Frustrating spins 1 on a 7-site fragment of the face-centred cubic lattice

All 7 sites have spin s = 1. H = Σ J Sᵢ·Sⱼ over 12 bonds:
J = 1 on 1–2, 2–3, 2–4, 2–6, 3–5, 3–7, 4–5, 6–7
J = x on 3–4, 3–6, 4–6, 5–7
As x rises from 0, bound the first point x* at which the ground state's total spin changes.

Bounds are rounded outwards (lower ones down, upper ones up), and the intercepts and slopes of the states' lines are rounded up. Percentages come from the printed bounds.

Write H = A + xB. For x ≤ 0, Lieb–Mattis applies to the sublattices {1,3,4,6} and {2,5,7}, of spins 4×1 = 4 and 3×1 = 3, so S = 1. Let E be the lowest energy with S = 1, and F that of the other 7 sectors. Certified diagonalization (<0.1 s) gives, at x = 0:
S | multiplets | energy ≥ | slope ⟨B⟩ ≤
0 | 36 | −9.374 | 3.559
1 | 91 | −10.531 | 3.570
2 | 105 | −9.469 | 3.674
3 | 84 | −7.762 | 3.729
4 | 49 | −5.318 | 3.773
The 3 sectors left out have energy ≥ −2.000.

Split B into solvable pieces, with S(…) summing spins:
  0.5 S(3,4,6)² ≥ 0
  S₅·S₇ ≥ −1×(1 + 1) = −2
Subtract the squares' s(s+1) terms, 1.5×2 = 3. So B ≥ −2 − 3 = −5. By Weyl, F ≥ −9.469 − 5x while E's state at x = 0 gives E ≤ −10.53 + 3.57x, so x* ≥ 1.061/8.57 ≥ 0.123.

E and F are concave, so they lie above their chords and below their states' lines ⟨A⟩ + x⟨B⟩. The spin holds while one of E's lines is under F's chords, and has changed once one of F's lines is under E's chords. A coarse scan first finds the spin changed at x = 1, so start there.
x = 1: E ≥ −9.239 with line −7.044 − 2.193x, and F ≥ −9.441 (S = 0) with line −6.759 − 2.681x.
  −10.53 + 3.57x minus F's chord is −1.061 at 0 and 2.481 at 1, so x* ≥ 1×1.061/3.542 ≥ 0.29.
  −6.759 − 2.681x minus E's chord is 3.772 at 0 and −0.201 at 1, so x* ≤ 1×3.772/3.973 ≤ 0.95.
x = 0.5: E ≥ −9.025 with line −9.969 + 1.892x, and F ≥ −8.629 (S = 0) with line −8.338 − 0.578x.
  [0, 0.5] is safe: at worst, at 0.5, −9.023 < −8.629.
  −9.969 + 1.892x minus F's chord is −0.394 at 0.5 and 1.364 at 1, so x* ≥ 0.5 + 0.5×0.394/1.758 ≥ 0.61.
  −6.759 − 2.681x minus E's chord is 0.9255 at 0.5 and −0.201 at 1, so x* ≤ 0.5 + 0.5×0.9255/1.1265 ≤ 0.92.
x = 0.8: E ≥ −8.9 with line −8.057 − 1.053x, and F ≥ −8.985 (S = 0) with line −7.504 − 1.85x.
  −9.969 + 1.892x minus F's chord is −0.394 at 0.5 and 0.5296 at 0.8, so x* ≥ 0.5 + 0.3×0.394/0.9236 ≥ 0.62.
  −7.504 − 1.85x minus E's chord is 0.596 at 0.5 and −0.084 at 0.8, so x* ≤ 0.5 + 0.3×0.596/0.68 ≤ 0.77.
x = 0.7: E ≥ −8.84 with line −8.752 − 0.123x, and F ≥ −8.823 (S = 0) with line −7.844 − 1.396x.
  [0.5, 0.7] is safe: at worst, at 0.7, −8.838 < −8.823.
  −8.752 − 0.123x minus F's chord is −0.0151 at 0.7 and 0.1346 at 0.8, so x* ≥ 0.7 + 0.1×0.0151/0.1497 ≥ 0.710.
  −7.844 − 1.396x minus E's chord is 0.0188 at 0.7 and −0.0608 at 0.8, so x* ≤ 0.7 + 0.1×0.0188/0.0796 ≤ 0.724.
x = 0.73: E ≥ −8.8474 with line −8.5354 − 0.4272x, and F ≥ −8.8663 (S = 0) with line −7.7477 − 1.5321x.
  −8.752 − 0.123x minus F's chord is −0.0151 at 0.7 and 0.02451 at 0.73, so x* ≥ 0.7 + 0.03×0.0151/0.03961 ≥ 0.7114.
  −7.7477 − 1.5321x minus E's chord is 0.01983 at 0.7 and −0.018733 at 0.73, so x* ≤ 0.7 + 0.03×0.01983/0.038563 ≤ 0.7155.
x = 0.713: E ≥ −8.8415 with line −8.6579 − 0.2574x, and F ≥ −8.8409 (S = 0) with line −7.8034 − 1.4549x.
  [0.7, 0.713] is safe: at worst, at 0.713, −8.8414 < −8.8409.
  −8.6579 − 0.2574x minus F's chord is −0.0005262 at 0.713 and 0.020498 at 0.73, so x* ≥ 0.713 + 0.017×0.0005262/0.0210242 ≥ 0.7134.
  −7.8034 − 1.4549x minus E's chord is 0.0007563 at 0.713 and −0.018077 at 0.73, so x* ≤ 0.713 + 0.017×0.0007563/0.0188333 ≤ 0.7137.

So 0.7134 ≤ x* ≤ 0.7137. The width is 0.042% of the lower end, and Weyl's bound reached 17% of that end. Classical spins start to cant near 0.392. Further diagonalization finds a ground state with S = 0 at x = 0.716, 1, 1.5, 2, 3, 5 and 10.